Flux 0 or π in the spinless t–V model on the chain of linked pentagons

Spinless fermions move on an infinite one-dimensional lattice with sites A, B, C, D and E in each cell. Each cell's bonds, with the far end's cell offset in brackets, are of four types:
  α (in pentagons): A–B, C–D, with t = 1, V = 3
  β (in pentagons): A–E, D–E, with t = 1, V = 3
  γ (in pentagons): B–C, with t = 1, V = 3
  δ (links): D–A(1), with t = 0.5, V = 1.5
Coordination numbers are 3 for A and D, and 2 for B, C and E.

  H = Σ_bonds [−t T_ij + V n_i n_j],

with T_ij = c†_i c_j + h.c. and n_i = c†_i c_i. In a second model t has the opposite sign on B–C, in every cell. Which has the lower ground-state energy per site e, at n = 1/10, 1/5, 2/5, 3/5 and 4/5 fermions per site?

Bounds are rounded outwards (lower ones down, upper ones up). Gaps come from the printed numbers.

Only the product of signs around a ring matters. The mean diagonal element of the k-th power of the matrix −t_ij sums closed walks of k steps. For k = 2 to 7 it is 2.1, 0, 6.825, −2, 25.10625 and −15.4 in the first model, and 2.1, 0, 6.825, 2, 25.10625 and 15.4 in the second, so rings of five sites tell them apart.

Lower bounds come from Anderson's argument. In a symmetry-averaged state equivalent terms have equal means, so one cell of H − μ Σ n_i has the same mean as any cluster operator h with the same total coefficient for each type of term. That mean is at least the lowest level of h over all particle numbers. The equivalent sites are A ~ D and B ~ C. In the second model the symmetries may change signs of c, so within a type a hopping on a reversed bond counts with a minus sign. The coefficients are optimized on the sites A0 B0 C0 D0 E0 A1, and then on A0 B0 C0 D0 E0 A1 B1 C1 D1 E1 A2 B2 E2, in 3 s a point. Sites are named by position, so B1 is site B of cell 1. Upper bounds are from matrix-product states of bond dimension up to 56. The gap between the two is given relative to the energy that the upper bound gains over uncorrelated sites, filled at random.

For the first model at n = 2/5, with sites numbered from 1 as listed, the coefficients on six sites, at μ = 1.267, round to
  h = −0.799 T_12 − 1.201 T_34 − 0.925 T_15 − 1.075 T_45 − T_23 − 0.5 T_46 + 2.592 n_1 n_2 + 3.408 n_3 n_4 + 2.323 n_1 n_5 + 3.677 n_4 n_5 + 3 n_2 n_3 + 1.5 n_4 n_6 − 1.088 n_1 − 1.364 n_4 − 0.082 n_6 − 1.19 n_2 − 1.344 n_3 − 1.267 n_5.
With 0, 1, 2, … fermions the lowest levels are about 0.00, −3.34, −4.689, −4.689, −3.10, 2.04, 10.16. The proved minimum gives e ≥ [−4.6892 + 1.267 × 2]/5 ≥ −0.4311. A separate certificate, not shown, has less rounded coefficients, and its own minimum over all particle numbers gives −0.4310.

For the second, the coefficients on six sites, at μ = 1.21, round to
  h = −0.03 T_12 − 1.97 T_34 − 0.28 T_15 − 1.72 T_45 + T_23 − 0.5 T_46 + 1.29 n_1 n_2 + 4.71 n_3 n_4 + 1.81 n_1 n_5 + 4.19 n_4 n_5 + 3 n_2 n_3 + 1.5 n_4 n_6 − 1.2 n_1 − 0.82 n_4 − 0.4 n_6 − 1.14 n_2 − 1.28 n_3 − 1.21 n_5.
The levels are about 0.00, −3.82, −5.006, −5.007, −4.07, −0.52, 10.45. The proved minimum gives e ≥ [−5.0068 + 1.21 × 2]/5 ≥ −0.5174. A separate certificate with less rounded coefficients gives −0.5172.

The table's other lower bounds, including all those on 13 sites, come from separate certificates that are not shown. Unless stated otherwise, what follows uses the better lower bound in each row.
n | model | lower bound, 6 sites | lower bound, 13 sites | upper bound | uncorrelated sites | gap
1/10 | first | −0.2221 | −0.2181 | −0.2154 | 0.0330 | 1.1%
1/10 | second | −0.1899 | −0.1876 | −0.1857 | 0.0330 | 0.87%
1/5 | first | −0.4062 | −0.3977 | −0.3969 | 0.1320 | 0.15%
1/5 | second | −0.3585 | −0.3472 | −0.3447 | 0.1320 | 0.52%
2/5 | first | −0.4310 | −0.4239 | −0.4224 | 0.5280 | 0.16%
2/5 | second | −0.5172 | −0.5131 | −0.5127 | 0.5280 | 0.038%
3/5 | first | 0.1219 | 0.1263 | 0.1269 | 1.1880 | 0.057%
3/5 | second | 0.1894 | 0.1974 | 0.1993 | 1.1880 | 0.19%
4/5 | first | 1.5450 | 1.5582 | 1.5592 | 2.1120 | 0.18%
4/5 | second | 1.5255 | 1.5427 | 1.5493 | 2.1120 | 1.2%

The second energy minus the first lies, at
  n = 1/10: between −0.1876 + 0.2154 = 0.0278 and −0.1857 + 0.2181 = 0.0324, so the first model is lower.
  n = 1/5: between −0.3472 + 0.3969 = 0.0497 and −0.3447 + 0.3977 = 0.053, so the first model is lower.
  n = 2/5: between −0.5131 + 0.4224 = −0.0907 and −0.5127 + 0.4239 = −0.0888, so the second model is lower.
  n = 3/5: between 0.1974 − 0.1269 = 0.0705 and 0.1993 − 0.1263 = 0.073, so the first model is lower.
  n = 4/5: between 1.5427 − 1.5592 = −0.0165 and 1.5493 − 1.5582 = −0.0089, so the second model is lower.
The 6-site bounds already decide n = 1/10, 1/5, 2/5 and 3/5. By continuity the two energies cross between n = 1/5 and 2/5, and between n = 2/5 and 3/5, and between n = 3/5 and 4/5.